Two-electron density-matrix bounds for thioacrolein (H₂CCHCHS), (12e, 11o)

The model geometry is planar Cs, with these bond lengths in Å: C1–C2 1.35; C2–C3 1.45; C3–S 1.63; C1–H1 1.09; C1–H2 1.09; C2–H3 1.09; C3–H4 1.10. Angles: C3–C2–C1 122°, S–C3–C2 125°, H3–C2–C1 121°, H1–C1–C2 122°, H2–C1–C2 121°, H4–C3–C2 115°. Dihedrals: S–C3–C2–C1 180°, C3–C2–C1–H1 180°. H is the Coulomb Hamiltonian of 12 electrons in the 11 natural orbitals of a ¹A′ CASSCF/cc-pVDZ solution, with 13 inner orbitals (12 a′, 1 a″) kept full. This finite model is defined by its integrals in double precision, and its lower bounds say nothing about the continuum.

Orbitals (Cs labels; main atomic weights):
1 (a′): σ(C2–C3, C3–S); S 3p 38%, S 3s 28%, C3 2s 16%
2 (a′): σ(C1–C2); C2 2p 32%, C1 2s 26%, C1 2p 22%
3 (a′): σ(C1–H1, C3–H4); C3 2p 26%, H4 1s 26%, C1 2p 19%
4 (a′): σ(C–C, C–H); C1 2p 32%, H1 1s 20%, H4 1s 17%
5 (a″): π(C–C); C2 2p 42%, C1 2p 29%
6 (a″): π(C3–S); S 3p 51%, C3 2p 21%
7 (a″): π*(C3–S); C3 2p 35%, S 3p 35%, C1 2p 25%
8 (a″): π*(C–C); C2 2p 44%, C1 2p 27%
9 (a′): σ*(C3–H4); H4 1s 35%, C3 2p 16%, C1 2s 13%
10 (a′): σ*(C1–H1, C3–H4); H1 1s 29%, C1 2s 20%, H4 1s 17%
11 (a′): σ*(C1–C2, C1–H1); C1 2p 39%, C2 2p 18%, C2 2s 18%

The determinant Φ with occupations |22222200000⟩ lies at −513.4253 hartree. E is H's lowest singlet eigenvalue, in millihartree (mEh) from there, and −E will be called the correlation energy. How closely does each positivity condition bound E, and what does it forbid?

Energy bounds are rounded outwards (lower ones down, upper ones up). The gaps and percentages that follow come from the printed numbers, and are rounded down where marked ≥.

⟨H⟩ is linear in the one- and two-electron density matrices (the moments), so its minimum under conditions that every state obeys is a lower bound, here certified in interval arithmetic. The minimizing moments are called the optimum. With annihilators a, occupations n = a†a and their total N, ⟨B†B⟩ ≥ 0 for any linear combination B of monomials aa (D), a†a† (Q) or a†a (G). For aaa (T1) or a†aa (T2), the three-electron terms cancel in ⟨B†B + BB†⟩ ≥ 0. The moments are spin-invariant, and obey the sum rules ⟨X(N − 12)⟩ = ⟨XS_z⟩ = 0 for X = 1 or a†a. So the 12 electrons form 21 singlet and 45 triplet pairs, and the 10 holes 15 and 30. The 1,969 distinct moments fill blocks of these sizes.
operators | A′ | A″
D, Q, spin 0 | 38 | 28
D, Q, spin 1 | 27 | 28
G, spin 0 | 65 | 56
G, spin 1 | 65 | 56
T1, spin 1/2 | 224 | 216
T1, spin 3/2 | 77 | 88
T2, spin 1/2 | 679 | 652
T2, spin 3/2 | 301 | 304

H couples Φ by V = 86 mEh to a function with occupations |22222020000⟩ that lies Δ = 431 above it, so those two alone reach about Δ/2 − √(V² + Δ²/4) = −17. Full CI (30,632 ¹A′ functions) gives a state Ψ with the leading weights |22222200000⟩ 0.884, |22222020000⟩ 0.036, |22221111000⟩ 0.022, |22220202000⟩ 0.0070, |22220220000⟩ 0.0051, |22112200110⟩ 0.0039 and occupations 1.997, 1.983, 1.980, 1.979, 1.935, 1.885, 0.125, 0.059, 0.020, 0.020, 0.017. Ψ proves E ≤ −125.386 and is numerically exact, so a lower bound's gap to that is its own slack. Among cheaper upper bounds, CISD (258 functions) gives −115.5, CISDT (1,762 functions) gives −116.1 and CISDTQ (6,824 functions) gives −125.06.

In the ladder, Pauli caps each spin orbital at one electron. An eigenvalue is the least value of a condition's mean square over B with coefficients of norm 1, and the last column has those below −10⁻⁵ of the next two conditions, at each optimum.
conditions | E ≥ | gap | gap over −E | seconds | eigenvalues
D | −10995 | 10869.614 | 8669% | 2.1 | Q −5.0, G −30
D+Pauli | −8059 | 7933.614 | 6327% | 2.3 | Q −1.0, G −10
DQ | −1988 | 1862.614 | 1486% | 2.3 | G −4.0, T1 −0.50
DG | −148.0 | 22.614 | 18% | 2.8 | Q −0.051, T1 −0.049
DQG | −139.47 | 14.084 | 11% | 3.1 | T1 −0.0075, T2 −0.015
DQG+T1 | −129.94 | 4.554 | 3.6% | 7.5 | T2 −0.0043
DQG+T2 | −125.727 | 0.341 | 0.27% | 85 | –
DQG+T1+T2 | −125.726 | 0.340 | 0.27% | 92 | –

D alone lets orbital 2 [σ(C1–C2)] hold 4.76 electrons, and Pauli closes 27% of the D gap.

The D+Pauli optimum violates Q, for example on orbital 1 [σ(C2–C3, C3–S)]. For B = a†₁↑a†₁↓, B†B = (1−n₁↑)(1−n₁↓) = 1 − n₁↑ − n₁↓ + n₁↑n₁↓ has the mean 0.001 in Ψ, but −0.992 in that optimum. In all, Q closes 77% of the D+Pauli gap. Imposing this inequality alone gives E ≥ −7870, or 3.1% of the gain from Q.

The DQ optimum violates G, for example on orbitals 2 [σ(C1–C2)], 9 [σ*(C3–H4)] and 11 [σ*(C1–C2, C1–H1)]. Take B₁ = a†₉↑a₁₁↓ and B₂ = a†₉↑a₂↓.
rounded mean of | Ψ | DQ
B₁†B₁ = (1−n₉↑)n₁₁↓ = n₁₁↓ − n₉↑n₁₁↓ | 0.007 | −0.153
B₂†B₂ = n₂↓(1−n₉↑) = n₂↓ − n₂↓n₉↑ | 0.983 | −0.253
B₁†B₂ = (1 − n₉↑)a†₁₁↓a₂↓ | 0.000 | −0.696
The last column's −0.253 for B₂ is already impossible, and the cross term makes it worse. For B = B₁ + B₂, ⟨B†B⟩ = −0.153 − 0.253 − 2×0.696 = −1.798, against 0.990 in Ψ. In all, G closes 99.2% of the DQ gap. Imposing this 2×2 block alone gains next to nothing. All of G on these 3 orbitals gives E ≥ −1985, or 0.2% of the gain from G.

The DG optimum violates Q, for example on orbitals 1 [σ(C2–C3, C3–S)], 6 [π(C3–S)] and 7 [π*(C3–S)]. Take B₁ = a†₇↑a†₇↓, B₂ = a†₆↑a†₆↓ and B₃ = a†₁↑a†₁↓.
rounded mean of | Ψ | DG
B₁†B₁ = (1−n₇↑)(1−n₇↓) = 1 − n₇↑ − n₇↓ + n₇↑n₇↓ | 0.921 | 0.903
B₂†B₂ = (1−n₆↑)(1−n₆↓) = 1 − n₆↑ − n₆↓ + n₆↑n₆↓ | 0.043 | 0.048
B₃†B₃ = (1−n₁↑)(1−n₁↓) = 1 − n₁↑ − n₁↓ + n₁↑n₁↓ | 0.001 | 0.003
B₁†B₂ = a₇↓a₇↑a†₆↑a†₆↓ = a†₆↑a†₆↓a₇↓a₇↑ | −0.187 | −0.219
B₁†B₃ = a₇↓a₇↑a†₁↑a†₁↓ = a†₁↑a†₁↓a₇↓a₇↑ | −0.029 | −0.072
B₂†B₃ = a₆↓a₆↑a†₁↑a†₁↓ = a†₁↑a†₁↓a₆↓a₆↑ | 0.007 | −0.005
For B = B₁ + 3B₂ + 3B₃, the last column gives ⟨B†B⟩ = 0.903 + 9×0.048 + 9×0.003 − 6×0.219 − 6×0.072 − 18×0.005 = −0.474, against 0.147 in Ψ. In all, Q closes 38% of the DG gap. Imposing this 3×3 block alone gives E ≥ −147.3, or 8.2% of the gain from Q. All of Q on these 3 orbitals gives E ≥ −147.1, or 11% of that gain.

The DQG optimum violates T1, for example on orbitals 5 [π(C–C)], 7 [π*(C3–S)] and 8 [π*(C–C)]. For B = a₈↑a₇↑a₅↑ (braces are anticommutators), {B†, B} = n₅↑n₇↑n₈↑ + (1−n₅↑)(1−n₇↑)(1−n₈↑) = 1 − n₅↑ − n₇↑ − n₈↑ + n₅↑n₇↑ + n₅↑n₈↑ + n₇↑n₈↑ has the mean 0.0009 in Ψ, but −0.0015 in that optimum. In all, T1 closes 68% of the DQG gap. Imposing this inequality alone gives E ≥ −139.45, or 0.2% of the gain from T1. All of T1 on these 3 orbitals gives E ≥ −139.42, or 0.5% of that gain.

The DQG optimum violates T2, for example on orbitals 5 [π(C–C)], 7 [π*(C3–S)] and 8 [π*(C–C)]. Take B₁ = a†₅↓a₈↑a₇↑ and B₂ = a†₇↓a₈↑a₅↑.
rounded mean of | Ψ | DQG
{B₁†, B₁} = (1−n₅↓)n₇↑n₈↑ + n₅↓(1−n₇↑)(1−n₈↑) = n₅↓ − n₅↓n₇↑ − n₅↓n₈↑ + n₇↑n₈↑ | 0.9073 | 0.9069
{B₂†, B₂} = n₅↑(1−n₇↓)n₈↑ + (1−n₅↑)n₇↓(1−n₈↑) | 0.0108 | 0.0049
{B₁†, B₂} = −[n₈↑ + (1−n₈↑)]a†₇↑a†₇↓a₅↓a₅↑ = −a†₇↑a†₇↓a₅↓a₅↑ | 0.0707 | 0.0759
In the last column the cross term's size exceeds the Cauchy–Schwarz limit √(0.9069×0.0049) = 0.0667. For B = B₁ − 10B₂, ⟨B†B + BB†⟩ = 0.9069 + 100×0.0049 − 20×0.0759 = −0.1211, against 0.5733 in Ψ. In all, T2 closes 98% of the DQG gap. Imposing this 2×2 block alone gives E ≥ −139.45, or 0.1% of the gain from T2. All of T2 on these 3 orbitals gives E ≥ −139.32, or 1.1% of that gain.

T2 closes 93% of the DQG+T1 gap. Its eigenvalue −0.0043 at that optimum belongs to B = 0.25 n₉↑a₃↑ + 0.24 n₉↓a₃↑ − 0.22 a†₃↓a₄↓a₃↑ − 0.20 a†₄↓a₃↓a₃↑ + 0.20 a†₉↑a₁₀↑a₃↑ + …

The optima's moments, here and above, are uncertified. In this selection, n with no arrow counts both spins, and S is an orbital's spin.
rounded mean of | Ψ | DQG+T1+T2 | DQG+T1 | DQG | DQ
n₁ | 1.997 | 1.997 | 1.995 | 1.994 | 1.963
n₂ | 1.983 | 1.983 | 1.982 | 1.980 | 1.000
n₃ | 1.980 | 1.980 | 1.978 | 1.978 | 1.012
n₄ | 1.979 | 1.979 | 1.976 | 1.977 | 1.007
n₅ | 1.935 | 1.935 | 1.934 | 1.928 | 1.009
n₆ | 1.885 | 1.884 | 1.880 | 1.864 | 1.005
n₇ | 0.125 | 0.126 | 0.134 | 0.148 | 1.001
n₈ | 0.059 | 0.059 | 0.061 | 0.067 | 1.002
n₉ | 0.020 | 0.021 | 0.022 | 0.023 | 1.001
n₁₀ | 0.020 | 0.020 | 0.021 | 0.023 | 1.000
n₁₁ | 0.017 | 0.017 | 0.017 | 0.019 | 1.000
a†₇↑a†₇↓a₆↓a₆↑ | −0.187 | −0.188 | −0.192 | −0.213 | 0.337
a†₈↑a†₈↓a₅↓a₅↑ | −0.088 | −0.088 | −0.093 | −0.120 | 0.372
a†₇↑a†₇↓a₅↓a₅↑ | −0.071 | −0.071 | −0.069 | −0.076 | −0.446
S₇·S₈ | −0.018 | −0.018 | −0.017 | −0.014 | 0.467
S₅·S₆ | −0.017 | −0.017 | −0.016 | −0.010 | 0.260

So −125.726 ≤ E ≤ −125.386. CISD provably holds at least 115.5/139.47 ≥ 82.8% of the correlation energy by DQG, and 115.5/125.726 ≥ 91.8% by DQG+T1+T2.